Beyond T2 with three-electron density matrices: 2-pyrone (C₅H₄O₂) with C5–H4 at 2.2 Å, (6e, 6o)

The model geometry is planar Cs, with these bond lengths in Å: C1–O1 1.20; C1–C2 1.45; C1–O2 1.39; C2–C3 1.35; C3–C4 1.42; C4–C5 1.35; C5–O2 1.33; C2–H1 1.08; C3–H2 1.08; C4–H3 1.08; C5–H4 1.08. Angles: C4–C3–C2 120°, C1–C2–C3 121°, C5–C4–C3 118°, O1–C1–C2 126°, H2–C3–C2 121°, H1–C2–C3 123°, H3–C4–C3 121°, H4–C5–C4 124°. From there C5–H4 is set to 2.2 Å, the pieces moving rigidly. H is the Coulomb Hamiltonian of 6 electrons in the 6 natural orbitals of a ¹A′ CASSCF/6-31G solution, with 22 inner orbitals (19 a′, 3 a″) kept full. This finite model is defined by its integrals in double precision, and its lower bounds say nothing about the continuum.

Orbitals (Cs labels; main atomic weights):
1 (a′): σ(C5–O2); O2 2p 61%, C5 2p 23%
2 (a″): π(C4–C5); C4 2p 49%, C5 2p 43%
3 (a′): σ(C5–H4); H4 1s 49%, C5 2p 36%
4 (a′): σ*(C5–H4); H4 1s 51%, C5 2p 32%
5 (a″): π*(C4–C5); C5 2p 52%, C4 2p 37%
6 (a′): σ*(C5–O2); C5 2p 41%, O2 2p 25%

The determinant Φ with occupations |222000⟩ lies at −341.0070 hartree. E is H's lowest singlet eigenvalue, in millihartree (mEh) from there, and −E will be called the correlation energy. How much of the gap that the two-electron conditions leave do the four three-electron conditions close, and which of them matter?

Energy bounds are rounded outwards (lower ones down, upper ones up). The gaps and percentages that follow come from the printed numbers.

⟨H⟩ is linear in the one- and two-electron density matrices (the moments), so its minimum under conditions that every state obeys is a lower bound, here certified in interval arithmetic. The minimizing moments are called the optimum. With annihilators a, occupations n = a†a and their total N, ⟨B†B⟩ ≥ 0 for any linear combination B of monomials aa (D), a†a† (Q) or a†a (G). For aaa (T1) or a†aa (T2), the three-electron terms cancel in ⟨B†B + BB†⟩ ≥ 0. The moments are spin-invariant, and obey the sum rules ⟨X(N − 6)⟩ = ⟨XS_z⟩ = 0 for X = 1 or a†a.

Full CI (95 ¹A′ functions) gives a state Ψ with the leading weights |222000⟩ 0.793, |220200⟩ 0.148, |202020⟩ 0.030, |211110⟩ 0.013, |200220⟩ 0.0063, |022002⟩ 0.0060. Ψ proves E ≤ −133.9537 and is numerically exact, so a lower bound's gap to that is its own slack. With two-electron moments alone:
conditions | E ≥ | gap | gap over −E | seconds
DQG | −140.77 | 6.8163 | 5.1% | 0.2
DQG+T1 | −135.228 | 1.2743 | 0.95% | 0.4
DQG+T1+T2 | −134.175 | 0.2213 | 0.17% | 1.3

T1 and T2 each ask only that a sum of two squares be positive. With three-electron moments as further unknowns, each square can be held positive alone: ⟨B†B⟩ ≥ 0 for B of type aaa (D3) and a†a†a† (Q3), which add up to T1, and a†aa (E3) and a†a†a (F3), which add up to T2. The sum rules, now also with X = a†a†aa, tie the 20 electron triples to the 15 pairs. The unknowns grow from 204 to 1,579, and the new conditions are matrices of these sizes, by spatial symmetry.
operators | a′ | a″
D3, Q3, spin 1/2 | 36 | 34
D3, Q3, spin 3/2 | 8 | 12
E3, F3, spin 1/2 | 112 | 104
E3, F3, spin 3/2 | 44 | 46

Each line below adds some of them to DQG+T1+T2. An eigenvalue is the least value of a condition's mean square over B with coefficients of norm 1, and the last column has those below −10⁻⁵ of the conditions left out, at the optimum found. That optimum is uncertified. Its three-electron moments do not enter ⟨H⟩ and need not be unique, so one violated inequality can sometimes be mended at no cost, even where the whole condition cannot.
added | E ≥ | gap over −E | share of the DQG+T1+T2 gap closed | seconds | eigenvalues
D3 and Q3 | −134.165 | 0.16% | 4.5% | 6.9 | E3 −0.0024, F3 −0.0025
E3 | −133.9768 | 0.017% | 90% | 9.5 | Q3 −0.00036, F3 −0.00041
F3 | −133.9802 | 0.020% | 88% | 10 | D3 −0.00022, E3 −0.00035
E3 and F3 | −133.9585 | 0.0036% | 98% | 12 | –
all four | −133.9582 | 0.0034% | 98% | 13 | –

With D3 and Q3, the optimum violates F3, for example on orbitals 1 [σ(C5–O2)], 3 [σ(C5–H4)] and 6 [σ*(C5–O2)]. Take B₁ = a†₃↑a†₆↑a₁↓ and B₂ = a†₁↑a†₃↑a₆↓.
rounded mean of | Ψ | optimum
B₁†B₁ = n₁↓(1−n₃↑)(1−n₆↑) = n₁↓ − n₁↓n₃↑ − n₁↓n₆↑ + n₁↓n₃↑n₆↑ | 0.16033 | 0.15996
B₂†B₂ = (1−n₁↑)(1−n₃↑)n₆↓ | 0.00132 | 0.00107
B₁†B₂ = (1−n₃↑)a†₁↑a†₁↓a₆↓a₆↑ | −0.01420 | −0.01413
In the last column the cross term's size exceeds the Cauchy–Schwarz limit √(0.15996×0.00107) = 0.01308. For B = B₁ + 10B₂, ⟨B†B⟩ = 0.15996 + 100×0.00107 − 20×0.01413 = −0.01564, against 0.00833 in Ψ. T2 lets this pass, because the optimum's ⟨BB†⟩ is about 82, which makes up for it. Imposing this 2×2 block alone gains next to nothing.

With E3, the optimum violates F3, for example on orbitals 1 [σ(C5–O2)], 2 [π(C4–C5)], 3 [σ(C5–H4)], 4 [σ*(C5–H4)] and 5 [π*(C4–C5)]. Take B₁ = a†₄↑a†₄↓a₁↓, B₂ = a†₃↑a†₃↓a₁↓, B₃ = a†₁↑a†₅↓a₂↓ and B₄ = a†₁↑a†₂↑a₅↑.
rounded mean of | Ψ | optimum
B₁†B₁ = n₁↓(1−n₄↑)(1−n₄↓) = n₁↓ − n₁↓n₄↑ − n₁↓n₄↓ + n₁↓n₄↑n₄↓ | 0.82367 | 0.82364
B₂†B₂ = n₁↓(1−n₃↑)(1−n₃↓) | 0.15410 | 0.15409
B₃†B₃ = (1−n₁↑)n₂↓(1−n₅↓) | 0.00796 | 0.00795
B₄†B₄ = (1−n₁↑)(1−n₂↑)n₅↑ | 0.00039 | 0.00039
B₁†B₂ = n₁↓a†₃↑a†₃↓a₄↓a₄↑ | −0.35603 | −0.35602
B₁†B₃ = a†₁↓a₄↓a₄↑a†₁↑a†₅↓a₂↓ = −a†₁↑a†₁↓a†₅↓a₄↓a₄↑a₂↓ | −0.00002 | 0.00002
B₁†B₄ = a†₁↓a₄↓a₄↑a†₁↑a†₂↑a₅↑ = −a†₁↑a†₁↓a†₂↑a₅↑a₄↓a₄↑ | 0.00010 | −0.00003
B₂†B₃ = a†₁↓a₃↓a₃↑a†₁↑a†₅↓a₂↓ = −a†₁↑a†₁↓a†₅↓a₃↓a₃↑a₂↓ | 0.00005 | 0.00009
B₂†B₄ = a†₁↓a₃↓a₃↑a†₁↑a†₂↑a₅↑ = −a†₁↑a†₁↓a†₂↑a₅↑a₃↓a₃↑ | −0.00005 | −0.00033
B₃†B₄ = (1−n₁↑)a†₂↑a†₂↓a₅↓a₅↑ | −0.00163 | −0.00160
For B = 3B₁ + 7B₂ + 2B₃ + 9B₄, the last column gives ⟨B†B⟩ = 9×0.82364 + 49×0.15409 + 4×0.00795 + 81×0.00039 − 42×0.35602 + 12×0.00002 − 54×0.00003 + 28×0.00009 − 126×0.00033 − 36×0.00160 = −0.02432, against 0.01568 in Ψ. T2 lets this pass, because the optimum's ⟨BB†⟩ is about 70, which makes up for it. Imposing this 4×4 block alone gains next to nothing.

The optima can be compared with Ψ. In this selection, n with no arrow counts both spins, and S is an orbital's spin.
rounded mean of | Ψ | all four | DQG+T1+T2 | DQG
n₁ | 1.982 | 1.982 | 1.982 | 1.979
n₂ | 1.912 | 1.912 | 1.911 | 1.900
n₃ | 1.675 | 1.675 | 1.676 | 1.673
n₄ | 0.325 | 0.325 | 0.324 | 0.330
n₅ | 0.088 | 0.088 | 0.089 | 0.096
n₆ | 0.018 | 0.018 | 0.018 | 0.021
a†₄↑a†₄↓a₃↓a₃↑ | −0.359 | −0.359 | −0.358 | −0.365
a†₅↑a†₅↓a₂↓a₂↑ | −0.187 | −0.187 | −0.187 | −0.201
a†₆↑a†₆↓a₁↓a₁↑ | −0.087 | −0.087 | −0.087 | −0.094
S₄·S₅ | −0.009 | −0.009 | −0.010 | −0.003
S₂·S₃ | −0.009 | −0.009 | −0.009 | −0.004

So −133.9582 ≤ E ≤ −133.9537. The three-electron conditions divide the gap by about 0.2213/0.0045 = 49, for 10 times the run time.